A stack of four layers of electrons and holes

Fermions with the Coulomb interaction fill parallel planes, each with density 1/(πr_s²) and a neutralizing background in that plane, with no tunnelling. In Hartree units, we bound the ground-state energy per particle, ε, for d = 0.4, 1 and 3.

Layer | Height z | Charge | r_s | Flavours | Principal masses
1 | 0 | −1 | 1.5 | 2 | 0.5
2 | d | 1 | 2 | 2 | 1, 5
3 | 3d | −1 | 1 | 2 | 5, 10
4 | 4d | 1 | 1.5 | 1 | 1, 9

Bounds on ε are rounded outwards (lower ones down, upper ones up). Gaps and the trial's gain come from the printed numbers.

A layer with ν flavours has kinetic energy at least t = 1/(ν m r_s²), and its Fermi sea has the exchange energy −8/(3π√ν r_s), with m the masses' geometric mean and exchange reduced by the ellipse. From above, each layer is independently a sea, a polarized sea or a crystal (a polarized determinant of Gaussians on a triangular lattice). Let x be its share of the particles.

Layer | Share x | t | Exchange | Best state | Kinetic | Potential
1 | 16/77 | 0.44444 | −0.400 | sea | 0.4444 | −0.4001
2 | 9/77 | 0.05590 | −0.288 | polarized | 0.1118 | −0.4078
3 | 36/77 | 0.07071 | −0.596 | crystal | 0.1902 | −0.9182
4 | 16/77 | 0.14815 | −0.526 | sea | 0.1481 | −0.5259
So Σxt = 0.16273 and ε ≤ −0.444.

From below (Onsager, Lieb–Narnhofer), smear each charge of layer i, and its background, over a ball of radius Rᵢ, and let zᵢⱼ be the layers' distances. By Newton's theorem that can only lower repulsion, and leaves attraction alone if Rᵢ + Rⱼ ≤ zᵢⱼ. The smeared energy is positive, once the self-energies 3x/(5R) are added. A sheet's potential is −2πn|z|, so unsmearing the backgrounds costs xᵢ⟨|zᵢⱼ + h − h′| − zᵢⱼ⟩/r_s,j² for each ordered pair of layers, h and h′ being heights in their balls. Within a layer that's 18xR/(35r_s²). For hollow shells 3/5 and 18/35 become 1/2 and 2/3.

d = 0.4 | 1 | 2 | 3 | 4
R | 0.228 | 0.172 | 0.238 | 0.162
R/r_s | 0.15 | 0.086 | 0.24 | 0.11
self-energy | 0.54682 | 0.40773 | 1.17865 | 0.76960
own background | 0.01083 | 0.00258 | 0.05723 | 0.00769
Opposite charges about touch for 1–2 (0.228 + 0.172 ≤ 0.4) and 3–4 (0.238 + 0.162 ≤ 0.4). No two layers' balls overlap. So ε ≥ 0.16273 − 2.90280 − 0.07833, which certifies −2.819.

d = 1 | 1 | 2 | 3 | 4
R | 0.56 | 0.44 | 0.57 | 0.43
R/r_s | 0.37 | 0.22 | 0.57 | 0.29
self-energy | 0.22263 | 0.15939 | 0.49214 | 0.28994
own background | 0.02660 | 0.00661 | 0.13705 | 0.02042
Opposite charges about touch for 1–2 (0.56 + 0.44 ≤ 1) and 3–4 (0.57 + 0.43 ≤ 1). No two layers' balls overlap. So ε ≥ 0.16273 − 1.16410 − 0.19068, which certifies −1.193.

d = 3 | 1 | 2 | 3 | 4
R | 1.43 | 1.57 | 1.08 | 1.62
R/r_s | 0.95 | 0.79 | 1.1 | 1.1
self-energy | 0.08719 | 0.04467 | 0.25974 | 0.07696
own background | 0.06792 | 0.02359 | 0.25968 | 0.07694
Opposite charges about touch for 1–2 (1.43 + 1.57 ≤ 3). No two layers' balls overlap. So ε ≥ 0.16273 − 0.46856 − 0.42813, which certifies −0.734.

ε ≥ | d = 0.4 | d = 1 | d = 3
equal shells | −2.429 (R = 0.2) | −1.065 (R = 0.5) | −0.791 (R = 1.05)
unequal shells | −2.358 | −1.054 | −0.765
unequal balls | −2.819 | −1.193 | −0.734
best gap/0.607, the trial's gain over Σxt | 315% | 100.5% | 48%